Bazley's projection for a perturbed oscillator in three dimensions

(a) A particle in three dimensions has H = −∇² + V with V = V₀ + P, V₀ = r²/4 and P = 2r²/(r² + 1) (ħ²/2m = 1). E₀ is its lowest energy. Bound E₀ from below using only matrix elements of 1/P.
(b) As in (a), with P = 2r²/(r² + 2).

Bounds are rounded outwards (lower ones down, upper ones up). Gaps and percentages come from the rounded numbers as printed.

(a) The ground state has no node, so work among radial states. Here ∇²ψ = ψ″ + 2ψ′/r, with weight r².

With V₀ alone the levels are eₙ = (1/2)(4n + 3), so E₀ ≥ 3/2. As P > 0, Cauchy–Schwarz gives P ≥ Σ|φᵢ⟩(M⁻¹)ᵢⱼ⟨φⱼ| over the first few eigenfunctions, with Mᵢⱼ = (φᵢ, φⱼ/P). This leaves all other levels unmoved. Here 1/P = 1/2 + 1/(2r²). In units of ‖φ₀‖², integrals are averages over e^(−r²/2), with ⟨rⁿ⁺²⟩/⟨rⁿ⟩ = n + 3.

Start with φ₀ = e^(−r²/4):
  M₀₀ = ⟨1/(2r²) + 1/2⟩ = 1/2 + 1/2 = 1
The lowest level moves to 3/2 + 1 = 5/2, which is under e₁ = 7/2 and so bounds E₀.

Add φ₁ = (1 − r²/3)e^(−r²/4), of energy 7/2 and squared norm 2/3:
  M₀₁ = ⟨1/(2r²) + 1/3 − r²/6⟩ = 1/2 + 1/3 − 1/2 = 1/3
  M₁₁ = ⟨1/(2r²) + 1/6 − 5r²/18 + r⁴/18⟩ = 1/2 + 1/6 − 5/6 + 5/6 = 2/3
On this span the operator is diag(e) + M⁻¹diag(‖φ‖²) = [[27/10, −2/5], [−3/5, 47/10]]. Its characteristic equation 20E² − 148E + 249 = 0 has no root below 2.58, which is under e₂ = 11/2 and so bounds E₀.

Add φ₂ = (1 − 2r²/3 + r⁴/15)e^(−r²/4), of energy 11/2 and squared norm 8/15:
  M₀₂ = ⟨1/(2r²) + 1/6 − 3r²/10 + r⁴/30⟩ = 1/2 + 1/6 − 9/10 + 1/2 = 4/15
  M₁₂ = ⟨1/(2r²) − 16r²/45 + 2r⁴/15 − r⁶/90⟩ = 1/2 − 16/15 + 2 − 7/6 = 4/15
  M₂₂ = ⟨1/(2r²) − 1/6 − 17r²/45 + 11r⁴/45 − 19r⁶/450 + r⁸/450⟩ = 1/2 − 1/6 − 17/15 + 11/3 − 133/30 + 21/10 = 8/15
On this span the operator is diag(e) + M⁻¹diag(‖φ‖²) = [[105/38, −6/19, −4/19], [−9/19, 185/38, −8/19], [−15/38, −10/19, 259/38]]. Its characteristic equation 152E³ − 2196E² + 9882E − 13611 = 0 has no root below 2.661, which is under e₃ = 15/2 and so bounds E₀.

Upper bound. Take ψ = (1 + r²)φ with φ = e^(−r²/2), where the prefactor cancels the denominator of P. Averaging over the normalized φ², ⟨rⁿ⁺²⟩/⟨rⁿ⟩ = (n + 3)/2, so ⟨r²⟩ = 3/2, ⟨r⁴⟩ = 15/4 and ⟨r⁶⟩ = 105/8. Then
  norm = ⟨r⁴ + 2r² + 1⟩ = 15/4 + 3 + 1 = 31/4
  kinetic = ⟨r⁶ − 2r⁴ + r²⟩ = 105/8 − 15/2 + 3/2 = 57/8
  potential = ⟨r⁶/4 + 5r⁴/2 + 9r²/4⟩ = 105/32 + 75/8 + 27/8 = 513/32
and E₀ ≤ (57/8 + 513/32)/(31/4) = 741/248 < 2.988.

So 2.661 ≤ E₀ ≤ 2.988, a gap of 26% of the shift that P causes (1.25). Numerically (uncertified) E₀ ≈ 2.7526. On the same scale the lower bounds 1.500, 2.500, 2.580 and 2.661 miss it by 100%, 20%, 14% and 7.3%, and the upper by 19%.

(b) With V₀ alone the levels are eₙ = (1/2)(4n + 3), so E₀ ≥ 3/2. Here 1/P = 1/2 + 1/r².

Start with φ₀ = e^(−r²/4):
  M₀₀ = ⟨1/r² + 1/2⟩ = 1 + 1/2 = 3/2
The lowest level moves to 3/2 + 2/3 = 13/6, which is under e₁ = 7/2 and so bounds E₀.

Add φ₁ = (1 − r²/3)e^(−r²/4), of energy 7/2 and squared norm 2/3:
  M₀₁ = ⟨1/r² + 1/6 − r²/6⟩ = 1 + 1/6 − 1/2 = 2/3
  M₁₁ = ⟨1/r² − 1/6 − 2r²/9 + r⁴/18⟩ = 1 − 1/6 − 2/3 + 5/6 = 1
On this span the operator is diag(e) + M⁻¹diag(‖φ‖²) = [[93/38, −8/19], [−12/19, 169/38]]. Its characteristic equation 76E² − 524E + 807 = 0 has no root below 2.32, which is under e₂ = 11/2 and so bounds E₀.

Add φ₂ = (1 − 2r²/3 + r⁴/15)e^(−r²/4), of energy 11/2 and squared norm 8/15:
  M₀₂ = ⟨1/r² − 1/6 − 4r²/15 + r⁴/30⟩ = 1 − 1/6 − 4/5 + 1/2 = 8/15
  M₁₂ = ⟨1/r² − 1/2 − 19r²/90 + 11r⁴/90 − r⁶/90⟩ = 1 − 1/2 − 19/30 + 11/6 − 7/6 = 8/15
  M₂₂ = ⟨1/r² − 5/6 − 4r²/45 + r⁴/5 − r⁶/25 + r⁸/450⟩ = 1 − 5/6 − 4/15 + 3 − 21/5 + 21/10 = 4/5
On this span the operator is diag(e) + M⁻¹diag(‖φ‖²) = [[867/346, −56/173, −32/173], [−84/173, 1623/346, −80/173], [−60/173, −100/173, 2283/346]]. Its characteristic equation 1384E³ − 19092E² + 81310E − 104415 = 0 has no root below 2.408, which is under e₃ = 15/2 and so bounds E₀.

Upper bound. Take ψ = (2 + r²)φ with φ = e^(−r²/2), where the prefactor cancels the denominator of P. Averaging over the normalized φ², ⟨rⁿ⁺²⟩/⟨rⁿ⟩ = (n + 3)/2, so ⟨r²⟩ = 3/2, ⟨r⁴⟩ = 15/4 and ⟨r⁶⟩ = 105/8. Then
  norm = ⟨r⁴ + 4r² + 4⟩ = 15/4 + 6 + 4 = 55/4
  kinetic = ⟨r⁶⟩ = 105/8
  potential = ⟨r⁶/4 + 3r⁴ + 5r²⟩ = 105/32 + 45/4 + 15/2 = 705/32
and E₀ ≤ (105/8 + 705/32)/(55/4) = 225/88 < 2.557.

So 2.408 ≤ E₀ ≤ 2.557, a gap of 15% of the shift that P causes (0.967). Numerically (uncertified) E₀ ≈ 2.4669. On the same scale the lower bounds 1.500, 2.166, 2.320 and 2.408 miss it by 100%, 31%, 15% and 6.1%, and the upper by 9.3%.